A four-state model of the spatial extent of uracil, bounded by hand

Uracil, C₄H₄N₂O₂, is the planar ring NH–C(O)–NH–C(O)–CH–CH, numbered 1 to 6 in that order, with O7 on C2 and O8 on C4. The ring atoms lie on a circle in the yz plane, with z pointing from its centre to N1 and numbers increasing from +z towards +y, and outside bonds are radial. It has N1–C2 = 1.39, C2–N3 = 1.39, N3–C4 = 1.40, C4–C5 = 1.47, C5–C6 = 1.36, C6–N1 = 1.37, C2–O7 = 1.22, C4–O8 = 1.22, N–H = 1.01 and C–H = 1.09 Å. Take the Coulomb Hamiltonian Ĥ of 10 π electrons (48 more are frozen) in 8 orbitals: π₁² π₂² π₃² π₄² π₅² of Hartree–Fock (RHF) in cc-pVDZ, and the 3 virtual π combinations closest to the STO-3G space. A is the spatial extent, Σr² over the 10 active electrons, about the centre of nuclear charge (in a₀²).

Keep only the RHF determinant Φ and the normalized parts π₅² → π₆² of ĤΦ, π₄ → π₆ of AΦ and π₅² → π₆ π₈ of ĤΦ. In that order, rounding defines a finite model. With rows separated by semicolons, the energy above Φ's, in 0.01 Eh, is
H = [0, 6, 0, 5; 6, 66, −3, −7; 0, −3, 43, 1; 5, −7, 1, 95],
and A = 143.56 + 0.1B, with
B = [0, 0, 46, 0; 0, −42, 0, 5; 46, 0, −31, 0; 0, 5, 0, −56].
Enclose ⟨B⟩ in the lowest eigenvector ψ of H, whose eigenvalue is E₀. Bounds are rounded outwards.

The bounds on s² and 2sΔ, and the second proof's energy U, are rounded up before they are used. Widths and the percentage come from the printed numbers.

Without its first row and column, H has Gershgorin discs that start at 66 − 3 − 7 = 56, 43 − 3 − 1 = 39 and 95 − 7 − 1 = 87. By interlacing, its second eigenvalue is at least β = 39. The discs of B give −77 ≤ B ≤ 46. A trial vector with mean energy U and variance σ² is within an angle of ψ whose sine s obeys s² ≤ σ²/(σ² + (β − U)²). If B has mean b and variance Δ² in it, splitting ψ along and across it gives b − 2sΔ − s²(b + 77) ≤ ⟨B⟩ ≤ b + 2sΔ + s²(46 − b).

Φ itself has U = b = 0, σ² = 6² + 5² = 61 and Δ² = 46² = 2116. So s² ≤ 61/(61 + 39²) ≈ 0.0386, 2sΔ ≤ 18.1, and ⟨B⟩ lies in [−22, 20].

First-order perturbation theory gives (1, −6/66, 0/43, −5/95), and 20 times that rounds to v = (20, −2, 0, −1). Then v·v = 405, Hv = (−17, −5, 5, 19) and Bv = (0, 79, 920, 46), so U = −349/405 ≈ −0.861728, σ² = 700/405 − U² ≈ 0.98582, b = −204/405 ≈ −0.504 and Δ² = 854757/405 − b² ≈ 2110. So s² ≤ 0.98582/(0.98582 + 39.862²) ≈ 0.000621, 2sΔ ≤ 2.29, and ⟨B⟩ lies in [−2.9, 1.9].

Correcting each entry but the first by its residual over H_ii − U gives (20, −2 + 6.7/66.9, −5/43.9, −1 − 18.1/95.9), and 5 times that rounds to v = (100, −9, −1, −6). Then v·v = 10118, Hv = (−84, 51, −22, −8) and Bv = (−46, 348, 4631, 291), so U = −8789/10118 ≈ −0.868650, σ² = 10205/10118 − U² ≈ 0.25405, b = −14109/10118 ≈ −1.394 and Δ² = 21654062/10118 − b² ≈ 2138. So s² ≤ 0.25405/(0.25405 + 39.869²) ≈ 0.000160, 2sΔ ≤ 1.17, and ⟨B⟩ lies in [−2.6, −0.2].

A second proof needs no gap. If H + λB − L is positive, its mean in ψ gives λ⟨B⟩ ≥ L − E₀ ≥ L − U, with U = −0.8686 from the last v. Each L is just under the lowest eigenvalue of H + λB, found numerically, at the best of 12 round λ of each sign. For λ = 0.01 and L = −0.8874 that matrix is [0.8874, 6, 0.46, 5; 6, 66.4674, −3, −6.95; 0.46, −3, 43.5774, 1; 5, −6.95, 1, 95.3274]. Eliminating from the last row up, exactly but shown rounded, leaves [0.62515, 6.36453, 0.40755; 6.36453, 65.9607, −2.92709; 0.40755, −2.92709, 43.56691], then [0.62133, 6.39191; 6.39191, 65.76404], and finally 0.62133 − 6.39191²/65.76404 ≈ 7×10⁻⁵. All pivots are positive, so ⟨B⟩ ≥ (−0.8874 + 0.8686)/0.01 = −1.88.

For λ = −0.01 and L = −0.8674 that matrix is [0.8674, 6, −0.46, 5; 6, 67.2874, −3, −7.05; −0.46, −3, 44.1774, 1; 5, −7.05, 1, 96.4274]. Eliminating from the last row up, exactly but shown rounded, leaves [0.60814, 6.36556, −0.51185; 6.36556, 66.77196, −2.92689; −0.51185, −2.92689, 44.16703], then [0.60221, 6.33164; 6.33164, 66.578], and finally 0.60221 − 6.33164²/66.578 ≈ 6×10⁻⁵. All pivots are positive, so ⟨B⟩ ≤ (−0.8674 + 0.8686)/(−0.01) = −0.12.

The second proof's interval is 1.4 times narrower than the first proof's best. Together they put ⟨B⟩ in [−1.88, −0.2], and this model's ⟨A⟩ in [143.372, 143.54] a₀². Diagonalization (uncertified) gives E₀ = −0.8725, a second eigenvalue of 42.6 against β = 39, and ⟨B⟩ = −0.996, of whose size the width is 169%. With all ¹A′ states of these orbitals, ⟨A⟩ would be 141.81; the bounds cover neither the truncation nor the rounding.